Five neutrons in the 1g9/2 shell with a quadrupole force: bounds on the ground state

Five neutrons occupy one j = 9/2 orbit, a finite basis of 10 states. In MeV,
H = −n₀ − 0.65 n₂ − 0.02 n₄ + 0.48 n₆ + 0.18 n₈,
where n_J counts the pairs of angular momentum J = 0, 2, …, 8. The pair energies are those of a pure quadrupole–quadrupole attraction, rounded. Bound E, the lowest of the 20 levels with any total spin I.

Bounds are rounded outwards (lower ones down, upper ones up), and the certificate's collected terms down. Gaps and percentages come from the printed numbers.

⟨H⟩ depends only on the mean n_J ≥ 0, so minimizing it under any conditions that every state obeys bounds E from below. There are 5·4/2 = 10 pairs, so E ≥ 10·(−1) = −10. That minimum has n₀ = 10.

The square of the rank-k multipole operator (k = 1, …, 9) can't be negative. Recoupled into pairs, it is G_k = 5 + 2 Σ R_k(J) n_J ≥ 0, with R_k(J) = −10{9/2 9/2 J; 9/2 9/2 k} (a 6j symbol). With v particles unpaired (the seniority), the quasi-spin Casimir gives n₀ = (5 − v)(7 − v)/20. The levels divide into 1 with v = 1, 9 with v = 3 and 10 with v = 5, so n₀ ≤ 6/5.

Of these 10 inequalities the minimum violates six. Each step imposes the violated one that raises the bound most. Only the closest runners-up are named, and bounds come from the unrounded minima.
1. G₉ = 5 − (4862 n₀ + 2652 n₂ + 612 n₄ + 51 n₆ + n₈)/2431 is −15 there. Imposing G₉ ≥ 0 gives E ≥ −2.07, at n₂ = 71/24 and n₄ = 169/24. In its place, G₁ (which was −15) would give −3.92, G₃ (which was −15) would give −5.68 and n₀ ≤ 6/5 would give −6.92.
2. G₁ = 5 − (198 n₀ + 174 n₂ + 118 n₄ + 30 n₆ − 90 n₈)/99 is −8.59 there. Imposing G₁ ≥ 0 gives E ≥ −2.02, at n₂ ≈ 4.29, n₄ ≈ 1.26 and n₈ ≈ 4.45. In its place, G₄ (which was −0.66) would give −2.03 and G₈ (which was −2.2) would give −2.04.
3. G₃ = 5 − (858 n₀ + 299 n₂ − 347 n₄ − 160 n₆ + 420 n₈)/429 is −1.33 there. Imposing G₃ ≥ 0 gives E ≥ −1.63, at n₂ ≈ 3.624, n₄ ≈ 2.108 and n₈ ≈ 4.269.
4. G₄ = 5 + (2574 n₀ + 39 n₂ − 1051 n₄ + 984 n₆ − 1116 n₈)/1287 is −0.313 there. Imposing G₄ ≥ 0 gives E ≥ −1.61, at n₀ ≈ 0.235, n₂ ≈ 3.21, n₄ ≈ 2.31 and n₈ ≈ 4.25.
Now all 10 hold, and G₉ is no longer tight. For a certificate, subtract the conditions with rounded multipliers, collect terms, and give all 10 pairs the lowest coefficient:
H ≥ H − 0.3736 G₁ − 0.3248 G₃ − 0.08316 G₄
≥ −3.9078 + 0.2304 n₀ + 0.2304 n₂ + 0.2304 n₄ + 0.4084 n₆ + 0.2304 n₈
≥ −3.9078 + 10·0.2304 ≥ −1.61.
Leaving out one group at a time, the linear program falls to −6.51 without the odd-rank G_k and to −1.63 without the even-rank G_k, and can spare seniority.

Trial states in this sector bound E from above. The one of seniority 1, with n_J ≈ 1.20, 1.00, 1.80, 2.60, 3.40, gives E ≤ −0.02. The best vector in 20 determinants (7 ms), with n_J ≈ 0.40, 2.35, 1.66, 2.10, 3.50, gives E ≤ −0.32. The best vector's excess of 1.29 MeV over −1.61 comes from the certificate's terms (multiplier times value in the unrounded state), led by 0.3248·1.27 for G₃ (32%), 0.178·2.10 for n₆ (29%), 0.08316·3.09 for G₄ (20%) and 0.3736·0.636 for G₁ (18%). The other 1% is rounding.

For O of the form a†a†a† (T1) or a†a†a (T2), the three-body terms of O†O + OO† ≥ 0 cancel, which leaves 22 matrix conditions on the n_J, of size ≤ 5. Step 4 violates ten, above all T2 at rank 3/2. That one implies 134 n₀ + 21 n₂ + 8 n₄ + 234 n₆ − 123 n₈ ≥ 0, where step 4 has −405, and this cut alone gives −1.16. With all 22, a minimum (uncertified) has n_J ≈ 1.20, 1.50, 2.04, 1.84, 3.42.
conditions | E ≥ | gap | time
sum rules | −10.00 | 691% | <1 ms
linear program | −1.61 | 92% | <1 ms
+ T1 | −0.86 | 39% | 20 ms
+ T2 | −0.72 | 29% | 40 ms
Gaps to the upper bound are shares of the 1.40 MeV of binding below 1.08, the mean energy of all states. So −0.72 ≤ E ≤ −0.32 MeV, with the lower bound from the T2 row, whose own certificate isn't printed.

Adding ⟨H⟩ ≤ −0.32 and extremizing each n_J encloses its mean in the true lowest state.
J | linear program | + T1, T2
0 | 0.00 to 1.20 | 0.00 to 1.20
2 | 0.00 to 3.88 | 0.62 to 2.88
4 | 0.00 to 5.13 | 1.29 to 3.52
6 | 0.00 to 3.74 | 1.43 to 2.96
8 | 2.76 to 5.40 | 2.94 to 3.87